A Delsarte–Yudin test of the cross-polytope in 15 dimensions as a ground state of exp(−2r)/r on S¹⁴

N = 30 classical particles lie on the unit sphere in ℝ¹⁵, and r is the chord between two. The energy E sums exp(−2r)/r over all 435 pairs, and E₀ is its minimum. The candidate is the vectors in ℝ¹⁵ with 1 entry ±1 and any others 0, normalized.

Bounds are rounded outwards (lower ones down, upper ones up).

A vector that shares j nonzero positions with a given one, i of them with the opposite sign, can be chosen in C(1, j) C(j, i) C(14, 1 − j) 2^(1 − j) ways, and the inner product is j − 2i.

Write exp(−2r)/r as f(t), with t = x·y = 1 − r²/2. The zonal polynomials of S¹⁴ are P₁ = t, P₂ = (15t² − 1)/14, P₃ = (17t³ − 3t)/14, P₄ = (323t⁴ − 102t² + 3)/224, … Decimals are calculated from unrounded values, and then rounded.
t | partners n | f | P₂ | P₃ | P₄
−1 | 1 | 0.009157819 | 1 | −1 | 1
0 | 28 | 0.04179407 | −1/14 | 0 | 3/224
So E/N = ½ Σ n f = 0.5896959. The candidate's structure factors S_k = 1 + Σ n P_k are S₁ = 0, S₂ = 0, S₃ = 0, S₄ = 19/8, so it's a 3-design. Any configuration's S_k are sums of squares, and for h = Σ c_k P_k,
2E/N = 30c₀ − h(1) + Σ n (f − h) + Σ_(k≥1) c_k S_k.
A bound needs h ≤ f and c₁, c₂, … ≥ 0.

Equality needs h to touch f at each of the candidate's values of t, tangentially except at −1. That takes degree 2, which the design's strength covers. The divided differences of f at −1, 0, 0 are
order 0: 0.009157819, 0.04179407, 0.04179407
order 1: 0.03263625, 0.08000278
order 2: 0.04736653
Newton's products expand as
t + 1 = 1 + P₁
(t + 1)t = 1/15 + P₁ + (14/15) P₂
So h = 0.04495184 + 0.08000278 P₁ + 0.04420876 P₂. The slack f − h = (t + 1)t² f⁽³⁾(ξ)/6 is nonnegative, like every derivative of f.

Hence E₀/N ≥ (30c₀ − h(1))/2 ≈ (30 × 0.04495184 − 0.1691634)/2. Both slack sums vanish exactly on the candidate, so it is a ground state, and 0.589695 ≤ E₀/N ≤ 0.589696. Newton's products have no negative coefficient on P₁, P₂, …, so the proof works for every f with nonnegative derivatives: the candidate is universally optimal in Cohn and Kumar's sense.

Lower degrees give 0.567 (degree 1, contacts at −0.034).